Making a bootstrap see the offset charge of a Cooper-pair box with Josephson energy −4 cos φ − 3 sin 3φ − cos 4φ

An island has H = 4(n − g)² + V in units of e²/2C, with V = −4 cos φ − 3 sin 3φ − cos 4φ and offset charge g = 0.25. The phase has period 2π, and n = −i d/dφ counts Cooper pairs, with no cut-off. Bound the ground energy E₀.

Bounds, including those on ε and the shift, are rounded outwards (lower ones down, upper ones up). Gaps and percentages come from the printed numbers.

The charging energy is 4n² − 2n + 0.25. With u = exp(iφ), n − g has the same commutators as n, so squares alone can't prove more than the ground energy at g = 0. But charges are integers, which makes P = n(n − 1) nonnegative.

The bound that ignores the offset is min ε, where ε is the local energy of any exp F at g = 0. Take
  F = 0.56 cos φ + 0.07 sin 3φ + 0.01 cos 4φ
  ∂F = −0.56 sin φ + 0.21 cos 3φ − 0.04 sin 4φ
  ε = −0.7186 − 1.76 cos φ + 0.0336 sin φ + 0.6272 cos 2φ − 0.4704 sin 2φ − 0.0896 cos 3φ − 0.48 sin 3φ − 0.36 cos 4φ + 0.4704 sin 4φ + 0.0896 cos 5φ − 0.0882 cos 6φ + 0.0336 sin 7φ + 0.0032 cos 8φ
A sum of squares proves ε ≥ −2.48, so E₀ ≥ −2.48.

Level L imposes ⟨O†O⟩ ≥ 0 on products of up to L of V's exponentials, or up to L − 1 and one charge, and ⟨O†PO⟩ ≥ 0 on products of up to L − 1. The duals are checked exactly. The gap is the distance to the best upper bound, relative to the shift E₀(g) − E₀(0) ≈ 0.0565.

L | free moments | lower bound without P | with P | gap | seconds
1 | 24 | −2.067 | −2.067 | 8.1 | 0.03
2 | 74 | −1.66728 | −1.62684 | 0.29 | 0.6
3 | 122 | −1.66718936 | −1.61068519 | 7.3×10⁻⁶ | 4

A trial state with |n| ≤ 30 gives E₀ ≤ −1.61068478. At g = 0, the last bound without P and a similar trial state put E₀(0) in [−1.66718936, −1.66718931], so the shift lies in [0.05650412, 0.05650458]. At level 2 the heaviest term with P is about 0.84 O†PO, with O ≈ 1 − 0.5i − 0.1u + 0.1iu − 0.3u⁻¹ + 0.1iu⁻¹, rounded to tenths and without any smaller terms.

kept at level 2 (selected cases) | lower bound | part of the full gain
no P | −1.66728 | 0%
only ⟨P⟩ ≥ 0 | −1.66728 | 0%
everything | −1.62684 | 100%

The last optimum without P has ⟨n⟩ = g and ⟨n(n − 1)⟩ = 0.090, so ⟨P⟩ ≥ 0 by itself doesn't exclude it.

As the offset varies:

g | E₀, from level 2 and a trial state
0.1 | [−1.6650, −1.6567]
0.2 | [−1.644, −1.628]
0.3 | [−1.610, −1.592]
0.4 | [−1.579, −1.561]
0.5 | [−1.566, −1.549]